Ground-state conditions that use the Hamiltonian: 6 electrons in 5 orbitals of formaldoxime with its C–N–O angle at 135°

Formaldoxime (CH₃NO, SMILES C=NO), with its C–N–O angle set to 135°. Bond lengths in Å: C–N 1.26; N–O 1.39. We keep 6 electrons in 5 localized RHF/cc-pVDZ orbitals, and freeze the other 18. Filled in the mean field: 1 = σ(N–O), 2 = sp(N), 3 = π(C–N). Empty: 4 = π*(C–N), 5 = σ*(N–O).

H = Σ h_pq E_pq + ½ Σ (pq|rs)(E_pq E_rs − δ_qr E_ps), where E_pq = a_p†a_q + b_p†b_q, and a and b annihilate up and down electrons. Our bounds are for this finite model, defined by these rounded integrals, with h_pq = h_qp, (pq|rs) = (qp|rs) = (rs|pq) and all others zero. All energies are in millihartree.
h11 = −3492, h22 = −3208, h33 = −2687, h44 = −2381, h55 = −2633, h12 = −192, h15 = −406, h25 = −47, h34 = 574
(11|11) = 793, (11|22) = 495, (11|33) = 401, (11|44) = 419, (11|55) = 732, (22|22) = 767, (22|33) = 480, (22|44) = 492, (22|55) = 542, (33|33) = 508, (33|44) = 506, (33|55) = 429, (44|44) = 533, (44|55) = 450, (55|55) = 738
(12|12) = 23, (13|13) = 14, (14|14) = 15, (15|15) = 208, (23|23) = 32, (24|24) = 40, (25|25) = 37, (34|34) = 152, (35|35) = 15, (45|45) = 22
(11|12) = 24, (11|15) = −31, (11|25) = 43, (11|34) = −129, (22|12) = 26, (22|15) = 138, (22|25) = 4, (22|34) = −160, (33|15) = 100, (33|25) = −12, (33|34) = −41, (44|12) = 6, (44|15) = 99, (44|25) = −3, (44|34) = −31, (55|12) = 17, (55|15) = 3, (55|25) = 31, (55|34) = −142
(12|15) = 12, (12|25) = 26, (12|34) = −13, (13|14) = −13, (13|23) = 7, (13|24) = −10, (13|35) = 13, (13|45) = −16, (14|23) = −9, (14|24) = 12, (14|35) = −14, (14|45) = 16, (15|25) = −9, (15|34) = −50, (23|24) = −34, (23|35) = 6, (23|45) = −10, (24|35) = −9, (24|45) = 13, (25|34) = −11, (35|45) = −17

We want to raise a lower bound on the energy E of the lowest singlet by using that it is an eigenstate, and not just any state. The variational 2-RDM (two-electron reduced density matrix) lower bound, or bootstrap, is a semidefinite program. Its unknowns are the one- and two-body moments (expectation values), and it minimizes ⟨H⟩ under conditions that the true state meets. The moments that it finds, the minimizer, need not be those of any state. They can be taken real, and averaged over spin rotations and the changes of orbitals' signs that leave H unchanged. They obey the sum rules ⟨N⟩ = 6, ⟨E_pq N⟩ = 6⟨E_pq⟩ and ⟨S²⟩ = 0, with ⟨b_p†a_q S₊⟩ = 0 since S₊ = Σ a_p†b_p annihilates a singlet. The usual conditions are ⟨O†O⟩ ≥ 0 for every O that removes two electrons (the P condition), adds two (Q) or moves one (G), and each splits into a singlet and a triplet block by the spin of O. We first tried the removal, attachment and spin-flip conditions below on top of P, Q and G, with thresholds just under the exact ones, but together they closed under 1% of the gap. So, to give them more to do, we start with G alone. At each step we try further conditions, going on to larger ones, up to a limit, if none gains much. We shortlist them by their results, and from that list keep the cheapest that gains at least three quarters as much as the best.

For orbital 1, say, α1 = a1†a1, β1 = b1†b1, α1′ = 1 − α1, n1 = E11, m1 = 2 − n1, S1 is its spin, and z1, s1 and d1 project on zero, single and double occupation. A configuration lists the number of electrons in each orbital. The upper bound comes from a trial state, here the lowest singlet eigenvector, at −11398.535. Its main configurations, with their weights rounded down, are 22200 94.8%, 22020 3.5%, 02202 1.0%, 12111 0.20%, 20220 0.09%, 11202 0.05%. Numbers are computed in floating point unless they are called proved. Proved bounds are rounded outwards. Unproved energies and gains can be off by 1 in their last digit, as we round them so that they add up. Working uses the printed numbers, an expectation value given without working uses the unrounded moments, and a 0 may be a small number rounded.

Erdahl's T1 condition is ⟨O†O + OO†⟩ ≥ 0 for any sum O of products of three annihilators. The three-body terms cancel.
If O takes the state into sectors whose energies are all at least E + Δ, then ⟨O†[H, O]⟩ ≥ Δ⟨O†O⟩. With O a combination of single annihilators (removal) or creators (attachment), this is a matrix condition on the two-body moments, as in the extended Koopmans theorem. For spin flips, O is a combination of the a_p†b_q, and we add the same inequality for O†, which cancels the three-body terms.

We need proved thresholds Δ. The trial state proves E ≤ −11398.535, and P, Q, G and all of T1 prove these bounds on the neighbouring sectors, all rounded outwards.
Removing an electron gives a doublet, at least −10963.195. So removal energies are at least −10963.195 − (−11398.535) ≥ 435.
Adding an electron gives a doublet, at least −11133.723. So attachment energies are at least −11133.723 − (−11398.535) ≥ 264.
Flipping a spin gives a triplet, at least −11177.793. So spin-flip energies are at least −11177.793 − (−11398.535) ≥ 220.

Step 1. G alone gives −11413.094, which leaves a gap of 14.559. We show a few of the moments, rounded, in units of 10⁻³. We mostly pick ones that differ a lot from the trial state's, or that a test below depends on.
moment | meaning | trial state | minimizer
m2 | holes in sp(N) | 4 | 22
m2n5 | holes in sp(N) times electrons in σ*(N–O) | 4 | 53
m3n5 | holes in π(C–N) times electrons in σ*(N–O) | 5 | 53
n4n5 | electrons in π*(C–N) times electrons in σ*(N–O) | 5 | 81
S2·S3 | spin correlation of sp(N) and π(C–N) | 0 | −6
E51² | a pair from σ(N–O) to σ*(N–O) | −212 | −258
E52² | a pair from sp(N) to σ*(N–O) | −49 | −226
Against the trial state, the minimizer changes the terms of H that move no electrons by +15.40. Among the others, it saves most on moving a pair from σ(N–O) to σ*(N–O) (−9.53), then a pair from sp(N) to σ*(N–O) (−6.57), then a pair from sp(N) to π*(C–N) (−4.87).
With K = n4 + n5 electrons excited, ⟨K(K − 1)⟩/⟨K⟩ would be 1 for double excitations alone. It is 1.04 in the trial state and 2.19 in the minimizer, whose excitations come in larger bunches.

The largest Δ at which each condition holds in the trial state is 483 for removal, 275 for attachment and 235 for spin flips, and in the minimizer 484, 278 and 34. That leaves out the eigenvectors of the right-hand side's matrix with eigenvalues under 0.0001.

At each step we search separately for broken removal, attachment and spin-flip inequalities, and reserve up to two numbered tests for them in this step, and up to one in each later step, even if other kinds of test promise more. To find the other numbered tests, we scan thousands of simple inequalities at the minimizer, and pick a few that it breaks, favouring short ones with a large estimated gain.

(1) This tests the energy of flipping a spin in sp(N), with O = a2†b2. We write out the commutator's largest terms, with the moments as plain numbers, and add the others last.
⟨[O†, [H, O]]⟩ = ⟨(256/3) S2·S3 + 149 E21 + (272/3) E42E23 + (184/3) S1·S2 − 12 E41E42 − (136/3) E43m2 + 9 E42E53 + …⟩ = (256/3)(−0.0065) + 149(0.0026) + (272/3)(0.0022) + (184/3)(−0.0021) − 12(−0.0099) − (136/3)(−0.0025) + 9(0.0127) + 0.24 ≈ 0.49
⟨O†O + OO†⟩ = ⟨m2 − 2 z2⟩ = 0.0125
With Δ = 220, ⟨[O†, [H, O]]⟩ − Δ⟨O†O + OO†⟩ = 0.49 − 220(0.0125) = −2.26, which is impossible. The trial state gives 0.99. Mixing in 2.26/3.25 ≈ 70% of the trial state would repair it, so alone it can close at most that much of the gap.

(2) This tests the amplitude for moving a pair from sp(N) to σ*(N–O) with the Q operators u = a2†b2†, v = a1†b1† and w = a5†b5†.
⟨u†u⟩ = ⟨α2′β2′⟩ = ⟨z2⟩ = 5
⟨v†v⟩ = ⟨α1′β1′⟩ = ⟨z1⟩ = 12
⟨w†w⟩ = ⟨α5′β5′⟩ = ⟨1 − n5 + d5⟩ = 1000 − 48 + 24 = 976
⟨u†v⟩ = ⟨a2†b2†b1a1⟩ = ⟨½ E21²⟩ = ½(0) = 0
⟨u†w⟩ = ⟨a5†b5†b2a2⟩ = ⟨½ E52²⟩ = ½(−226) = −113
⟨v†w⟩ = ⟨a5†b5†b1a1⟩ = ⟨½ E51²⟩ = ½(−258) = −129
For O = 6u + 5v + w, ⟨O†O⟩ = 36(5) + 25(12) + 976 + 60(0) + 12(−113) + 10(−129) = −1190, which is impossible. The trial state gives 140.

Braces limit O to some orbitals.
A condition's cost is its number of Lagrange multipliers: one for an equation or inequality, and r(r + 1)/2 for each spin block with r rows, which makes 1000 for P, Q and G. Its least eigenvalue is that of its matrix at the current minimizer, in the moments' units, with a row for each distinct product of operators. Its gain is the rise in the bound when we add it and solve again.
To search for good orbitals for a type of condition, we estimate the gains of many choices, solve with up to three of the most promising, and list the best. Other candidates may just take the orbitals of a numbered test. In all we solve with 13 conditions, and list 11.
condition | cost | least eigenvalue | gain
(1) alone | 1 | – | 0.490
(2) alone | 1 | – | 4.085
attachment energies ≥ 264 | 15 | – | 0.000
removal energies ≥ 435 | 15 | – | 0.000
T1 on {1,2,5} | 37 | −11 | 3.546
triplet P | 55 | 2.1 | 0.000
triplet Q | 55 | −4.2 | 2.845
(2) for every choice of orbitals | 60 | – | 6.101
singlet Q | 120 | −72 | 10.826
singlet P | 120 | −50 | 4.889
spin-flip energies ≥ 220 | 325 | – | 1.122
We keep singlet Q, and the gap falls to 3.733.

Step 2. The unit is now 10⁻⁵.
moment | meaning | trial state | minimizer
m1n5 | holes in σ(N–O) times electrons in σ*(N–O) | 4888 | 5492
m3n4 | holes in π(C–N) times electrons in π*(C–N) | 14530 | 15242
m3n5 | holes in π(C–N) times electrons in σ*(N–O) | 462 | 1448
n4n5 | electrons in π*(C–N) times electrons in σ*(N–O) | 453 | 1810
E51² | a pair from σ(N–O) to σ*(N–O) | −21176 | −22285
⟨K(K − 1)⟩/⟨K⟩ is 1.30, against 1.04 in the trial state.

(3) X = n5 − m1, the electrons in σ(N–O) and σ*(N–O) less 2, takes integer values, so X² ≥ X.
⟨X⟩ = ⟨n5 − m1⟩ = 3075 − 2648 = 427
⟨X²⟩ = ⟨m1 + n5 + 2 z1 + 2 d5 − 2 m1n5⟩ = 2648 + 3075 + 2(1276) + 2(1466) − 2(5492) = 223
⟨½X(X − 1)⟩ = ½(223) − ½(427) = −102, which is impossible. The trial state gives 74.

(4) An odd number of electrons in sp(N), π(C–N) and π*(C–N) leaves a net spin. With Y = m2 + m3 − n4 − 1 and T = S2 + S3 + S4, Y + 2Tz is odd, so its square is at least 1, and averaging over rotations gives 3Y² + 4T² ≥ 3.
⟨Y²⟩ = ⟨1 − m2 − m3 + 3 n4 + 2 z2 + 2 z3 + 2 d4 + 2 m2m3 − 2 m2n4 − 2 m3n4⟩ = 100000 − 750 − 7692 + 3(8016) + 2(356) + 2(3783) + 2(3945) + 2(147) − 2(1109) − 2(15242) = 99366
⟨T²⟩ = ⟨¾ s2 + ¾ s3 + ¾ s4 + 2 S2·S3 + 2 S2·S4 + 2 S3·S4⟩ = ¾(38) + ¾(126) + ¾(126) + 2(−14) + 2(−9) + 2(−57) = 57.5
⟨3Y² + 4T² − 3⟩ = 3(99366) + 4(57.5) − 300000 = −1672, which is impossible. The trial state gives 711. So alone it can close at most 1672/2383 ≈ 70% of the gap.

The stability condition is ⟨[O†, [H, O]]⟩ ≥ 0 for every combination O of the E_pq, which keeps N and S and so can't lower the energy.
We solve with 13 conditions, and list 11.
condition | cost | least eigenvalue | gain
(4) alone | 1 | – | 0.312
(4) for every choice of orbitals | 10 | – | 0.364
(3) for every choice of orbitals | 10 | – | 0.156
removal energies ≥ 435 | 15 | – | 0.000
attachment energies ≥ 264 | 15 | – | 0.000
T1 on {1,2,5} | 37 | −144 | 0.698
triplet P | 55 | 109 | 0.000
triplet Q | 55 | −113 | 0.532
singlet P | 120 | −1035 | 0.546
spin-flip energies ≥ 220 | 325 | – | 0.000
stability condition | 325 | – | 0.000
The last addition has cut the gain of spin-flip energies ≥ 220 from 1.122 to 0.000. We keep T1 on {1,2,5}, and the gap falls to 3.035.

Step 3. The unit is now 10⁻⁴.
moment | meaning | trial state | minimizer
m1m3 | holes in σ(N–O) times holes in π(C–N) | 40 | 126
m3n5 | holes in π(C–N) times electrons in σ*(N–O) | 46 | 148
n4n5 | electrons in π*(C–N) times electrons in σ*(N–O) | 45 | 180
E51² | a pair from σ(N–O) to σ*(N–O) | −2118 | −2228
E31E54 | electrons from σ(N–O) to π(C–N) and from π*(C–N) to σ*(N–O) | 239 | 353
⟨K(K − 1)⟩/⟨K⟩ is 1.32, against 1.04 in the trial state.

T2 is like T1, but for products of a creator followed by two annihilators.
(5) This tests the amplitude for moving two electrons from σ(N–O) and π*(C–N) to π(C–N) and σ*(N–O) with the T2 operators u = E31a5 and v = E45a5, writing (u,v) for ⟨u†v + vu†⟩.
(u,u) = ⟨m1 − ½ m1m3 − ½ m1n5 + ½ m3n5 − 2 S1·S3⟩ = 265 − ½(126) − ½(550) + ½(148) − 2(−6) = 13
(v,v) = ⟨½ n4 + d5 − ½ n4n5⟩ = ½(789) + 151 − ½(180) = 455.5
(u,v) = ⟨½ E31E54⟩ = ½(353) = 176.5
For O = 3u − v, (O,O) = 9(13) + 455.5 − 6(176.5) = −486.5, which is impossible. The trial state gives 120.

(6) This tests the amplitude for moving two electrons from σ(N–O) and π*(C–N) to π(C–N) and σ*(N–O) with the T2 operators u = b1†a1b3, v = a5†a1a4 and w = b5†a1b4.
(u,u) = ⟨α1β1′β3 + α1′β1β3′⟩ = ⟨½ m1 − z1 − ⅔ S1·S3⟩ = ½(265) − 127 − ⅔(−6) = 9.5
(v,v) = ⟨α1α4α5′ + α1′α4′α5⟩ = ⟨½ n4 − ¼ m1n4 + ¼ m1n5 − ¼ n4n5 + ⅓ S1·S4 − ⅓ S1·S5 − ⅓ S4·S5⟩ = ½(789) − ¼(137) + ¼(550) − ¼(180) + ⅓(3) − ⅓(−6) − ⅓(−1) ≈ 456
(w,w) = ⟨α1β4β5′ + α1′β4′β5⟩ = ⟨½ n4 − ¼ m1n4 + ¼ m1n5 − ¼ n4n5 − ⅓ S1·S4 + ⅓ S1·S5 − ⅓ S4·S5⟩ = ½(789) − ¼(137) + ¼(550) − ¼(180) − ⅓(3) + ⅓(−6) − ⅓(−1) ≈ 450
(u,v) = ⟨a5†b3†b1a4⟩ = ⟨⅓ E31E54 + ⅙ E51E34⟩ = ⅓(353) + ⅙(−237) ≈ 78
(u,w) = ⟨b3†b5†b4b1⟩ = ⟨⅙ E31E54 − ⅙ E51E34⟩ = ⅙(353) − ⅙(−237) ≈ 98
(v,w) = ⟨a4†b5†b4a5⟩ = ⟨−⅔ S4·S5⟩ = −⅔(−1) ≈ 0.7
For O = 6u − v − w, (O,O) = 36(9.5) + 456 + 450 − 12(78) − 12(98) + 2(0.7) ≈ −863, which is impossible. The trial state gives 347. So alone it can close at most 863/1210 ≈ 71% of the gap.

Three sets in braces give the orbitals for each of O's three factors.
We solve with 13 conditions, and list 11.
condition | cost | least eigenvalue | gain
(6) alone | 1 | – | 0.612
T1 on {1,2} | 3 | 9850 | 0.000
(5) with any coefficients | 3 | −49 | 0.537
attachment energies ≥ 264 | 15 | – | 0.000
removal energies ≥ 435 | 15 | – | 0.000
T2 on {3,4}†{5}{1,5} | 24 | −26 | 0.545
T2 on {1,5}†{1}{3,4} | 46 | −35 | 0.745
triplet Q | 55 | −9.3 | 0.453
triplet P | 55 | 6.4 | 0.000
singlet P | 120 | −88 | 0.406
spin-flip energies ≥ 220 | 325 | – | 0.000
We keep (6) alone, and the gap falls to 2.423.

Step 4.
moment | meaning | trial state | minimizer
d5 | σ*(N–O) doubly occupied | 126 | 144
m1n4 | holes in σ(N–O) times electrons in π*(C–N) | 42 | 117
n4n5 | electrons in π*(C–N) times electrons in σ*(N–O) | 45 | 144
S3·S5 | spin correlation of π(C–N) and σ*(N–O) | 4 | 10
E51E43 | electrons from σ(N–O) to σ*(N–O) and from π(C–N) to π*(C–N) | 712 | 844
Against the trial state, the minimizer changes the terms of H that move no electrons by +3.20. Among the others, it saves most on moving two electrons from σ(N–O) and π(C–N) to π*(C–N) and σ*(N–O) (−1.18), then a pair from σ(N–O) to σ*(N–O) (−1.15), then a pair from π(C–N) to π*(C–N) (−0.91).
⟨K(K − 1)⟩/⟨K⟩ is 1.24, against 1.04 in the trial state.

(7) The spin of π(C–N) can couple to σ*(N–O) only while that holds one electron, and S3·S5 is −¾ in a singlet and ¼ in a triplet. So S3·S5 ≤ ¼ s5.
⟨¼ s5 − S3·S5⟩ = ¼(13) − 10 = −6.75, which is impossible. The trial state gives 1.6. So alone it can close at most 6.75/8.35 ≈ 81% of the gap.

Doublet or quartet limits O to that spin. We can ask that a few orbitals have a positive reduced density matrix, with only the electron numbers and spins that the other orbitals can complete. Its higher moments are new unknowns, shared with any other condition on those orbitals. A density matrix has a row for each allowed state. Higher moments are chosen to make the least eigenvalue as large as possible, even where kept conditions share them.
We solve with 25 conditions, and list 13. From a long list like this one we also drop some at random, but never the best of all.
condition | cost | least eigenvalue | gain
(7) alone | 1 | – | 0.072
removal energies ≥ 435 | 15 | – | 0.000
attachment energies ≥ 264 | 15 | – | 0.000
(7) for every choice of orbitals | 20 | – | 0.095
T2 on {1,5}†{1}{3,4} | 46 | −3.0 | 0.133
triplet P | 55 | 4.3 | 0.000
triplet Q | 55 | −11 | 0.229
singlet P | 120 | −103 | 0.332
spin-flip energies ≥ 220 | 325 | – | 0.000
T2 on {3,4,5}†{1,5}{1,3,5} | 345 | −18 | 0.471
density matrices of {1,2,4}, {1,3,5}, {1,4,5} and {3,4,5} | 364 | −9.6 | 0.972
quartet T2 on {2,3,4,5}†{1,3,4,5}{2,3,4,5} | 820 | −74 | 1.965
all of T1 | 875 | −102 | 1.692
We keep quartet T2 on {2,3,4,5}†{1,3,4,5}{2,3,4,5}, and the gap falls to 0.458.

Step 5.
moment | meaning | trial state | minimizer
n4 | electrons in π*(C–N) | 759 | 769
m3n4 | holes in π(C–N) times electrons in π*(C–N) | 1453 | 1470
n4n5 | electrons in π*(C–N) times electrons in σ*(N–O) | 45 | 61
E21n4 | an electron from σ(N–O) to sp(N), times electrons in π*(C–N) | −10 | −6
E41E53 | electrons from σ(N–O) to π*(C–N) and from π(C–N) to σ*(N–O) | 125 | 178

(8) This tests the amplitude for moving a pair from sp(N) to π(C–N) with the T2 operators u = b1†a3a4, v = b2†a3a4, w = b3†a2a4 and x = b3†a1a4.
(u,u) = ⟨β1′α3α4 + β1α3′α4′⟩ = ⟨½ m3 − ¼ m1m3 + ¼ m1n4 − ¼ m3n4 + ⅓ S1·S3 + ⅓ S1·S4 + ⅓ S3·S4⟩ = 1
(v,v) = ⟨β2′α3α4 + β2α3′α4′⟩ = ⟨½ m3 − ¼ m2m3 + ¼ m2n4 − ¼ m3n4 + ⅓ S2·S3 + ⅓ S2·S4 + ⅓ S3·S4⟩ = 12
(w,w) = ⟨α2β3′α4 + α2′β3α4′⟩ = ⟨½ m2 − ¼ m2m3 − ¼ m2n4 + ¼ m3n4 + ⅓ S2·S3 + ⅓ S2·S4 + ⅓ S3·S4⟩ = 371
(x,x) = ⟨α1β3′α4 + α1′β3α4′⟩ = ⟨½ m1 − ¼ m1m3 − ¼ m1n4 + ¼ m3n4 + ⅓ S1·S3 + ⅓ S1·S4 + ⅓ S3·S4⟩ = 468
(u,v) = ⟨b2†b1α3′ − b2†b1α4⟩ = ⟨⅓ E21m3 − ⅓ E21n4 − ⅙ E23E31 − ⅙ E41E24⟩ = −1
(u,w) = ⟨−a3†b3†b1a2⟩ = ⟨−½ E31E32⟩ = −4
(u,x) = ⟨−a3†b3†b1a1⟩ = ⟨−½ E31²⟩ = −29
(v,w) = ⟨−a3†b3†b2a2⟩ = ⟨−½ E32²⟩ = −64
(v,x) = ⟨−a3†b3†b2a1⟩ = ⟨−½ E31E32⟩ = −4
(w,x) = ⟨−a2†a1 + a2†a1β3′ + a2†a1α4⟩ = ⟨−½ E21 + ⅓ E21m3 + ⅙ E21n4 − ⅙ E23E31 − ⅙ E41E24⟩ = −24
For O = 16u + 10v + 2w + x, (O,O) = 256(1) + 100(12) + 4(371) + 468 + 320(−1) + 64(−4) + 32(−29) + 40(−64) + 20(−4) + 4(−24) = −832, which is impossible. The trial state gives 121.

We solve with 13 conditions, and list 11.
condition | cost | least eigenvalue | gain
(8) alone | 1 | – | 0.017
removal energies ≥ 435 | 15 | – | 0.000
attachment energies ≥ 264 | 15 | – | 0.000
triplet P | 55 | 8.6 | 0.000
triplet Q | 55 | 0.38 | 0.000
singlet P | 120 | −25 | 0.130
T1 on {1,2,3,4} | 220 | −3.4 | 0.067
density matrices of {1,2,5}, {1,3,4} and {2,3,4} | 273 | −0.39 | 0.157
spin-flip energies ≥ 220 | 325 | – | 0.000
density matrix of {1,2,3,4} | 475 | −0.36 | 0.210
all of T1 | 875 | −17 | 0.262
We keep the density matrix of {1,2,3,4}, and the gap falls to 0.248.

How much does the threshold matter? The least spin-flip energy, from the sectors' lowest eigenvalues, is 235.1. We impose the spin-flip condition with several thresholds, valid or not.
Δ | bound at the start | with our other additions
170 | −11412.552 | −11398.783
220 | −11411.972 | −11398.783
240 | −11410.639 | −11395.081
255 | over 100 above the trial state | over 100 above the trial state
335 | over 100 above the trial state | over 100 above the trial state
From Δ = 240 on, a result lies above the trial state's −11398.535. So a threshold that is only guessed can give a false bound.

T2′ extends T2 by letting each of its two squares add its own single annihilators, on any of the same orbitals, to O.
Our five additions cost 1453. Leaving out each addition in turn would lose 0.406, 0.000, 0.000, 1.055 and 0.210. So T1 on {1,2,5}, for one, could now be dropped. For comparison, P, Q and G leave 2.499 alone, or 0.021 with all of T2′.

For the conditions that we kept, the Lagrange multipliers write H as a constant plus terms with nonnegative expectation values (a sum-of-squares certificate, too long to print). Rounding them and the trial state, checking in exact arithmetic and rounding the result outwards proves −11398.784 ≤ E ≤ −11398.535.
Evaluating the certificate in the trial state shows where the remaining gap is, rounded so as to add up: 0.077 in G, 0.039 in singlet Q, 0.119 in quartet T2 on {2,3,4,5}†{1,3,4,5}{2,3,4,5} and 0.013 in the density matrix of {1,2,3,4}. The other conditions have under 0.001 each.